A ground-state bootstrap for a spin-½ chain with XXX, YIY and ZZZ terms

Each site n ∈ ℤ has a spin ½, with Pauli matrices Xₙ, Yₙ, Zₙ, and

H = Σₙ [−XₙXₙ₊₁Xₙ₊₂ + 0.5 YₙYₙ₊₂ + ZₙZₙ₊₁Zₙ₊₂].

Without a trial state, bound ⟨XₙXₙ₊₁Xₙ₊₂⟩ and the energy per site, e, in every translation-invariant ground state.

Bounds are rounded outwards (lower ones down, upper ones up). Widths and percentages come from the printed bounds.

A ground state is stationary and no local operator A can lower its energy, so ⟨[H, A]⟩ = 0 and ⟨A†[H, A]⟩ ≥ 0. Here

[H, Xₙ] = 2i(−0.5Yₙ₋₂Zₙ − 0.5ZₙYₙ₊₂ + Zₙ₋₂Zₙ₋₁Yₙ + Zₙ₋₁YₙZₙ₊₁ + YₙZₙ₊₁Zₙ₊₂),
[H, Yₙ] = 2i(−Xₙ₋₂Xₙ₋₁Zₙ − Zₙ₋₂Zₙ₋₁Xₙ − Xₙ₋₁ZₙXₙ₊₁ − Zₙ₋₁XₙZₙ₊₁ − XₙZₙ₊₁Zₙ₊₂ − ZₙXₙ₊₁Xₙ₊₂),
[H, Zₙ] = 2i(0.5Yₙ₋₂Xₙ + 0.5XₙYₙ₊₂ + Xₙ₋₂Xₙ₋₁Yₙ + Xₙ₋₁YₙXₙ₊₁ + YₙXₙ₊₁Xₙ₊₂).

A semidefinite program over locally translation-invariant density matrices on four spins gives only ⟨XₙXₙ₊₁Xₙ₊₂⟩ ≥ −1. Each line adds one equation, or the real part of one inequality, rescaled and with its strings translated to the origin. It was picked for its gain and brevity, from up to 12 violated ones tried at that step. Its value at the previous optimum and the program's new bound follow. Any last steps that gained almost nothing are left out.
- A = Z₁: ⟨Y₁Y₃ − 3X₁X₂X₃⟩ ≤ 0 (was 3.00), and now ⟨XₙXₙ₊₁Xₙ₊₂⟩ ≥ −0.317.
- A = Y₁ + Y₂ − 2iY₁Y₂: ⟨7X₁X₂X₃ + X₁X₂Z₃ + 2X₁Z₂X₃ − X₁Z₂Z₃ + Z₁X₂X₃ + 2Z₁X₂Z₃ − Z₁Z₂X₃ − 7Z₁Z₂Z₃⟩ ≥ 0 (was −2.81), and now ⟨XₙXₙ₊₁Xₙ₊₂⟩ ≥ −0.283.
- A = Y₁: ⟨X₁X₂Z₃ + X₁Z₂X₃ + X₁Z₂Z₃ + Z₁X₂X₃ + Z₁X₂Z₃ + Z₁Z₂X₃⟩ = 0 (was −0.56), and now ⟨XₙXₙ₊₁Xₙ₊₂⟩ ≥ −0.255.

Starting afresh from e ≤ 1.501:
- A = 2X₁Y₂ + Z₁Y₂: ⟨5Y₁Y₃ − 14X₁X₂X₃ + 2X₁X₂Z₃ − 2X₁Z₂X₃ + 2X₁Z₂Z₃ − 2Z₁X₂X₃ + 2Z₁X₂Z₃ − 2Z₁Z₂X₃ + 11Z₁Z₂Z₃⟩ ≤ 0 (was 19.22), and now e ≤ 0.280.
- A = 2X₂ − iY₁X₂: ⟨5Y₁Y₃ − 3X₁X₂X₃ + 2X₁X₂Z₃ + 2X₁Z₂X₃ − 2X₁Z₂Z₃ + 2Z₁X₂X₃ − 2Z₁X₂Z₃ + 2Z₁Z₂X₃ + 14Z₁Z₂Z₃⟩ ≤ 0 (was 9.58), and now e ≤ 0.171.
- A = Z₁ + 2iX₁Y₂ − 2iZ₁Y₂: ⟨2Y₁Y₂ − 9Y₁Y₃ + 2Y₁Y₄ + 23X₁X₂X₃ + 6X₁X₂Z₃ − 2X₁Z₂X₃ + 6X₁Z₂Z₃ − 6Z₁X₂X₃ + 2Z₁X₂Z₃ − 2Z₁Z₂X₃ − 20Z₁Z₂Z₃⟩ ≥ 0 (was −12.60), and now e ≤ 0.104.
No short condition was found that clearly improves ⟨XₙXₙ₊₁Xₙ₊₂⟩ ≤ 1.

The state may be averaged over complex conjugation and over the Pauli strings that commute with H, which settles many equations. With the remaining ones that fit the window (for single strings A within it), and the inequalities of all A on k adjacent spins, the bounds are as follows. Widths are those of e, relative to the estimate |e| ≈ 1.22761 from the trial state below.

spins | k | equations | ⟨XₙXₙ₊₁Xₙ₊₂⟩ | e | width / |e| | time
3 | 1 | 1 | −0.270 to 1 | −1.915 to 0.001 | 156% | 0.06 s
4 | 2 | 1 | −0.250 to 1 | −1.501 to 0.001 | 122% | 0.1 s
5 | 3 | 2 | −0.014 to 0.986 | −1.452 to −0.410 | 85% | 0.3 s
6 | 4 | 28 | 0.110 to 0.909 | −1.452 to −0.652 | 65% | 7 s

A matrix-product state of bond dimension 32 has ⟨XₙXₙ₊₁Xₙ₊₂⟩ = 0.6332 and proves e ≤ −1.22761. On six spins:

conditions | ⟨XₙXₙ₊₁Xₙ₊₂⟩
equations only | −0.958 to 0.941
equations, k = 1 | −0.232 to 0.941
equations, k = 2 | −0.223 to 0.941
equations, k = 3 | 0.0001 to 0.941
equations, k = 4 | 0.110 to 0.909
e ≤ −1.22761 only | 0.199 to 0.970
equations, k = 4, e ≤ −1.22761 | 0.290 to 0.880

On six spins positivity alone gives e ≥ −1.452, and commutators add nothing to these digits. Without a trial state, the best bounds are 0.110 ≤ ⟨XₙXₙ₊₁Xₙ₊₂⟩ ≤ 0.909 and −1.452 ≤ e ≤ −0.652. They come from the first table's row for six spins. The programs' certificates are not printed.